Classical Heisenberg spins on the hcp lattice, with J₁, J₁′, J₃, J₄′ and J₅

The infinite hcp lattice consists of the integer points (x, y, z) with x − y ≡ 0 mod 3 for even z and x − y ≡ 1 mod 3 for odd z, with metric R² = x² + xy + y² + 2z². Each site has a classical unit vector S in three dimensions, and H = Σ J Sᵢ·Sⱼ, counting each pair once, with couplings labelled by symmetry class.

class | R² | example | pairs per site
1 | 3 | (0,0,0) to (1,1,0), Δz = 0 | 3
1′ | 3 | (0,0,0) to (1,0,1), Δz = ±1 | 3
3 | 8 | (0,0,0) to (0,0,2) | 1
4′ | 9 | (0,0,0) to (3,0,0), Δz = 0 | 3
5 | 11 | (0,0,0) to (1,1,2) | 6

Bound the ground-state energy per site, E₀, for (J₁, J₁′, J₃, J₄′, J₅) = (4, 3, 1, −1, −1), (12, −12, −4, 1, −2), (−5, 1, 1, 3, 1) and (−3, 2, 1, 1, 1).

Decimal bounds are rounded outwards (lower ones down, upper ones up). Gaps come from the printed bounds.

The Luttinger–Tisza method relaxes |S| = 1 on every site to ⟨|S|²⟩ = 1 on average. The energy is then a quadratic form in Fourier modes, so E₀ ≥ min λ(k), where λ is the lowest eigenvalue of Λ = ½ Σ J e^(ik·r), summed over the separations r from one sublattice to another. Here k·r = ux + vy + wz, and the sublattices are those of (0,0,0) and (1,0,1). The nonzero upper entries are
Λ₁₁ = Λ₂₂ = J₁(cos(2u−v) + cos(u+v) + cos(u−2v)) + J₃ cos 2w + J₄′(cos 3u + cos(3u−3v) + cos 3v) + J₅(cos(2u−v+2w) + cos(2u−v−2w) + cos(u+v+2w) + cos(u+v−2w) + cos(u−2v+2w) + cos(u−2v−2w))
Λ₁₂ = (1/2)J₁′(e^(i(u+w)) + e^(i(u−w)) + e^(i(−v+w)) + e^(i(−v−w)) + e^(i(−u+v+w)) + e^(i(−u+v−w)))

Symmetric points of the zone, with some exact eigenvalues, are:
k₁ = (0°, 0°, 0°): 3J₁ − 3J₁′ + J₃ + 3J₄′ + 6J₅, 3J₁ + 3J₁′ + J₃ + 3J₄′ + 6J₅
k₂ = (0°, 0°, 90°): 3J₁ − J₃ + 3J₄′ − 6J₅ (×2)
k₃ = (120°, 0°, 0°): (2J₃ + 6J₄′ − 3J₁ − 6J₅)/2 (×2)
k₄ = (60°, −60°, 0°): J₃ − J₁ − J₁′ − J₄′ − 2J₅, J₁′ + J₃ − J₁ − J₄′ − 2J₅
k₅ = (120°, 0°, 90°): (6J₄′ + 6J₅ − 3J₁ − 2J₃)/2 (×2)
k₆ = (120°, 60°, 90°): 2J₅ − J₁ − J₃ − J₄′ (×2)

For (4, 3, 1, −1, −1), in terms of each class's mean C = ⟨Sᵢ·Sⱼ⟩, the energy per site is E = 12C₁ + 9C₁′ + C₃ − 3C₄′ − 6C₅ ≥ −31. A squared sum of the spins a, b, c, … of a cluster is never negative, and averaging it over the cluster's symmetry images constrains these means. Brackets give the classes of its pairs. Elaborate squares can do better than simple ones, but are listed only where they match the best bound from λ.
On the equilateral triangle a (0,0,0), b (1,1,0), c (−1,2,0) [all pairs in class 1], ⟨|a + b + c|²⟩ = 3 + 6C₁, so L₁ = 1 + 2C₁ ≥ 0.
On the tetrahedron a (0,0,0), b (1,1,0), c (2,−1,2), d (0,0,2) [ab, cd in class 1; ad in 3; ac, bc, bd in 5], ⟨|2c + d − a − 2b|²⟩ = 10 + 8C₁ − 2C₃ − 16C₅, so L₂ = 5 + 4C₁ − C₃ − 8C₅ ≥ 0.
On the triangular bipyramid a (1,0,−1), b (2,−1,0), c (0,0,0), d (1,1,0), e (1,0,1) [bc, bd, cd in 1; ab, ac, ad, be, ce, de in 1′; ae in 3], L₃ = ⟨|a + b + c + d + e|²⟩ = 5 + 6C₁ + 12C₁′ + 2C₃ ≥ 0. So E + 13 = (9/4)L₁ + (3/4)L₂ + (3/4)L₃ + (1/4)(1 + C₃) + 3(1 − C₄′) ≥ 0.
In floating point, λ = −5, 14, −5, −3, −13, −6 at the symmetric points. The least found is −13, at k₅.
Coplanar spins at azimuth k·r + φ on the site at r (one φ for each sublattice), with k = (120°, 0°, 90°), φ = (0°, 180°), all at polar angle 90° (as whenever none is given), have C = (−1/2, 0, −1, 1, 1/2) and E = −13. So E₀ = −13. Relative to the size of the upper bound, the gaps were 138% (bonds) and 0 (squares). The lower bound used only ⟨|S|²⟩ = 1, so it holds for every mode. The uniform mode has eigenvalue 13, so at magnetization M, E ≥ −13 + 26M², and a field h ≥ 52, which adds −hM, saturates the spins.

For (12, −12, −4, 1, −2), E = 36C₁ − 36C₁′ − 4C₃ + 3C₄′ − 12C₅ ≥ −91.
On the regular tetrahedron a (2,−1,0), b (0,0,0), c (1,1,0), d (1,0,1) [ab, ac, bc in 1; ad, bd, cd in 1′], ⟨|a + b + c − d|²⟩ = 4 + 6C₁ − 6C₁′, so L₄ = 2 + 3C₁ − 3C₁′ ≥ 0.
On a (0,0,0), b (1,1,0), c (−1,2,0), d (0,0,2), e (1,1,2), f (−1,2,2) [ab, ac, bc, de, df, ef in 1; ad, be, cf in 3; ae, af, bd, bf, cd, ce in 5], ⟨|d + e + f − a − b − c|²⟩ = 6 + 12C₁ − 6C₃ − 12C₅, so L₅ = 1 + 2C₁ − C₃ − 2C₅ ≥ 0.
On the centred triangle a (0,0,0), b (3,0,0), c (1,1,0), d (0,3,0) [ac, bc, cd in 1; ab, ad, bd in 4′], ⟨|a + b + c + d|²⟩ = 4 + 6C₁ + 6C₄′, so L₆ = 2 + 3C₁ + 3C₄′ ≥ 0.
On the sites of L₃, L₇ = ⟨|b + c + d − a − e|²⟩ = 5 + 6C₁ − 12C₁′ + 2C₃ ≥ 0. So E + 55/2 = 2L₄ + 6L₅ + L₆ + (5/2)L₇ + 3(1 − C₃) ≥ 0.
Here λ = −13, 55, −13, −25, −17, −13 at the symmetric points. The least found is −26.4456, at k = (43.4°, −43.4°, 0°). A grid of N steps along each reciprocal period misses at most B(2π/N)²/8, where B sums bounds on Λ's second derivatives in those phases. With B = 117, the grids N = 8, 64, 8192 (refined only where needed, in interval arithmetic) have the least λ = −26.4114, −26.4447, −26.44557, and so prove E₀ ≥ −35.5, −26.59, −26.4456, in 0.9 s.
Coplanar spins with k = (43.4°, −43.4°, 0°), φ = (0°, −14°) have C = (−0.09697, 0.51835, 1, −0.48589, −0.09697) and E ≤ −26.4455. So −26.4456 ≤ E₀ ≤ −26.4455. The gaps were 244% (bonds), 4.0% (squares) and 0.00038% (Luttinger–Tisza, all from the grid and rounding).

For (−5, 1, 1, 3, 1), E = −15C₁ + 3C₁′ + C₃ + 9C₄′ + 6C₅ ≥ −34.
On the rhombus a (2,−1,0), b (0,0,0), c (3,0,0), d (1,1,0) [ab, ac, ad, bd, cd in 1; bc in 4′], ⟨|a − b − c + d|²⟩ = 4 − 6C₁ + 2C₄′, so L₈ = 2 − 3C₁ + C₄′ ≥ 0.
On a (0,0,0), b (3,0,0), c (1,1,0), d (0,3,0), e (1,1,2) [ac, bc, cd in 1; ce in 3; ab, ad, bd in 4′; ae, be, de in 5], L₉ = ⟨|a + b − c + d + e|²⟩ = 5 − 6C₁ − 2C₃ + 6C₄′ + 6C₅ ≥ 0.
On the rectangle a (0,0,0), b (1,1,0), c (0,0,2), d (1,1,2) [ab, cd in 1; ac, bd in 3; ad, bc in 5], ⟨|b + d − a − c|²⟩ = 4 − 4C₁ + 4C₃ − 4C₅, so L₁₀ = 1 − C₁ + C₃ − C₅ ≥ 0.
On a (0,0,0), b (1,1,0), c (1,0,1), d (0,0,2), e (1,1,2) [ab, de in 1; ac, bc, cd, ce in 1′; ad, be in 3; ae, bd in 5], L₁₁ = ⟨|a + b + c + d + e|²⟩ = 5 + 4C₁ + 8C₁′ + 4C₃ + 4C₅ ≥ 0. So E + 115/8 = 3L₈ + L₉ + (3/2)L₁₀ + (3/8)L₁₁ ≥ 0.
Here λ = −2, −13, 29/2, 0, 37/2, 3 at the symmetric points. The least found is −13.8358, at k = (32.3°, 16.1°, 83°). With B = 877/12, the grids N = 8, 64, 8192 have the least λ = −13.6569, −13.8276, −13.8358, and so prove E₀ ≥ −19.3, −13.916, −13.8359, in 2 s.
Coplanar spins with k = (32.3°, 16.1°, 83°), φ = (0°, −179.5°) have C = (0.775515, −0.112381, −0.970296, 0.402135, −0.752479) and E ≤ −13.8358. So −13.8359 ≤ E₀ ≤ −13.8358. The gaps were 146% (bonds), 3.9% (squares) and 0.00072% (Luttinger–Tisza, all from the grid and rounding).

For (−3, 2, 1, 1, 1), E = −9C₁ + 6C₁′ + C₃ + 3C₄′ + 6C₅ ≥ −25.
On the sites of L₁₀, ⟨|b + c − a − d|²⟩ = 4 − 4C₁ − 4C₃ + 4C₅, so L₁₂ = 1 − C₁ − C₃ + C₅ ≥ 0.
On the tetrahedron a (0,0,0), b (3,0,0), c (2,−1,2), d (1,1,2) [cd in 1; ab in 4′; ac, ad, bc, bd in 5], ⟨|a + b + c + d|²⟩ = 4 + 2C₁ + 2C₄′ + 8C₅, so L₁₃ = 2 + C₁ + C₄′ + 4C₅ ≥ 0.
On the tetrahedron a (0,0,0), b (1,1,0), c (1,0,1), d (0,0,2) [ab in 1; ac, bc, cd in 1′; ad in 3; bd in 5], L₁₄ = ⟨|a + b + c + 2d|²⟩ = 7 + 2C₁ + 8C₁′ + 4C₃ + 4C₅ ≥ 0. So E + 55/4 = (45/16)L₈ + (9/4)L₁₂ + (3/16)L₁₃ + (3/4)L₁₄ + (1/4)(1 + C₃) ≥ 0.
Here λ = −5, −13, 11/2, −1, 19/2, 3 at the symmetric points. The least found is −13.6429, at k = (0°, 0°, 77.6°). With B = 259/6, the grids N = 8, 64, 8192 have the least λ = −13.2458, −13.6377, −13.64286, and so prove E₀ ≥ −16.6, −13.690, −13.6429, in 0.1 s.
Coplanar spins with k = (0°, 0°, 77.6°), φ = (0°, 180°) have C = (1, −0.2147, −0.9078, 1, −0.9078) and E ≤ −13.6428. So −13.6429 ≤ E₀ ≤ −13.6428. The gaps were 83% (bonds), 0.79% (squares) and 0.00073% (Luttinger–Tisza, all from the grid and rounding).